Three proposed lower bounds for masses 3/2, 1 and 1 and charges −1, −1/2 and 12

In the 3D continuum (ħ = 1), three particles with masses 3/2, 1 and 1 and charges −1, −1/2 and 12 have
H = p₁²/3 + p₂²/2 + p₃²/2 + 1/(2r₁₂) − 12/r₁₃ − 6/r₂₃.
E is the bottom of the spectrum at zero total momentum, with no exchange symmetry imposed.
Test these claims.
(a) Give each attracted particle half of p₃²/2, for reduced masses 6/7 and 2/3, and drop the repulsion: E ≥ −(6/7)·12²/2 − (2/3)·6²/2.
(b) With reduced masses the bare state is exp(−7.2r₁₃ − 3r₂₃), where ⟨r₁₂⟩ ≤ 0.5511. Bazley's projection gives E ≥ −52.2 + min((1/2)/0.5511, 27/4).
(c) Particle 1 has at least −43.2, and screens particle 2's attraction from 6 to 11/2, so E ≥ −43.2 − (1/2)·(11/2)²/2.

Final and intermediate bounds are rounded outwards (lower ones down, upper ones up) unless marked otherwise, with their coefficients rounded in the safe direction and the masses around a fixed centre up. Gaps come from the printed bounds.

1. A trial state. Any state's mean energy bounds E from above. Put r₁₂ = x + y, r₁₃ = x + z, r₂₃ = y + z, with volume r₁₂r₁₃r₂₃ dx dy dz. For the weight exp(−αx − βy − γz), let Π = αβγ. In units of 1/Π³, the overlap (the integral of 1) is 2(α + β + γ)(αβ + αγ + βγ) − 4Π, and the integral of 1/r₁₂ is 2α²β² + (α + β + γ)Π. By parts, ψ = e^(−F) has ⟨p²⟩ = ⟨∇²F⟩/2. Take ψ = exp(−3r₁₂/2 − 7r₁₃ − 2r₂₃).
ψ² has (α, β, γ) = (17, 7, 18), Π = 2142 and overlap 2·42·551 − 4·2142 = 37716. 1/r₁₂ gives 2·119² + 89964 = 118286, 1/r₁₃ gives 2·306² + 89964 = 277236 and 1/r₂₃ gives 2·126² + 89964 = 121716.
Then p₁² gives (3/2)·118286 + 7·277236 = 2118081, p₂² gives (3/2)·118286 + 2·121716 = 420861 and p₃² gives 7·277236 + 2·121716 = 2184084. The kinetic energy is (1/3)·2118081 + (1/2)·420861 + (1/2)·2184084 = 4016999/2 and the net attraction is −(1/2)·118286 + 12·277236 + 6·121716 = 3997985.
Multiplying the exponents by λ gives ⟨H⟩ ≤ 53.2533λ² − 106.002λ. At λ ≈ 0.9953, E ≤ −106.002²/(4·53.2533) ≤ −52.749.

2. A bound that holds. Since p₃² = (p₁ + p₂)² = 0.27p₁² − 27p₂²/73 + (100/73)(0.73p₁ + p₂)², the kinetic energy is at least that of masses 1.07 and 1.59 around a fixed centre. Without 1/(2r₁₂) the ground state is exp(−12.84r₁₃ − 9.54r₂₃), at −77.04 − 28.62 = −105.66, and the next level is 21.465 higher. The bare ground state has ⟨r₁₂⟩ = 3/25.68 + 3/19.08 − (3·12.84² + 7·12.84·9.54 + 3·9.54²)/(2·22.38³) ≤ 0.2016, so by Cauchy–Schwarz 1/(2r₁₂) is at least (1/2)/0.2016 times its projector. That lifts this one state and leaves the next level where it is.
E ≥ −105.66 + min((1/2)/0.2016, 21.465) ≥ −103.180.

3. The claims.
(a) comes to −73.715 (rounded down), and is sound. The two atoms don't commute, but a sum of operators is at least the sum of their minima.
(b) comes to −51.293 (rounded down), and is false: the trial state lies at least 1.456 below it. That state isn't an eigenfunction without repulsion. The term p₁·p₂ takes both signs, and a correlated state can make it negative.
(c) comes to −50.763 (rounded down), and is false: the trial state lies at least 1.986 below it. By Newton's theorem 1/(2r₂₃) is the most that a spherical cloud can repel, so this is an upper bound.

Result: −73.715 ≤ E ≤ −52.749. Relative to the trial state's total binding, 52.749, the gaps are 95.6% (Bazley) and 39.7% (claim (a)).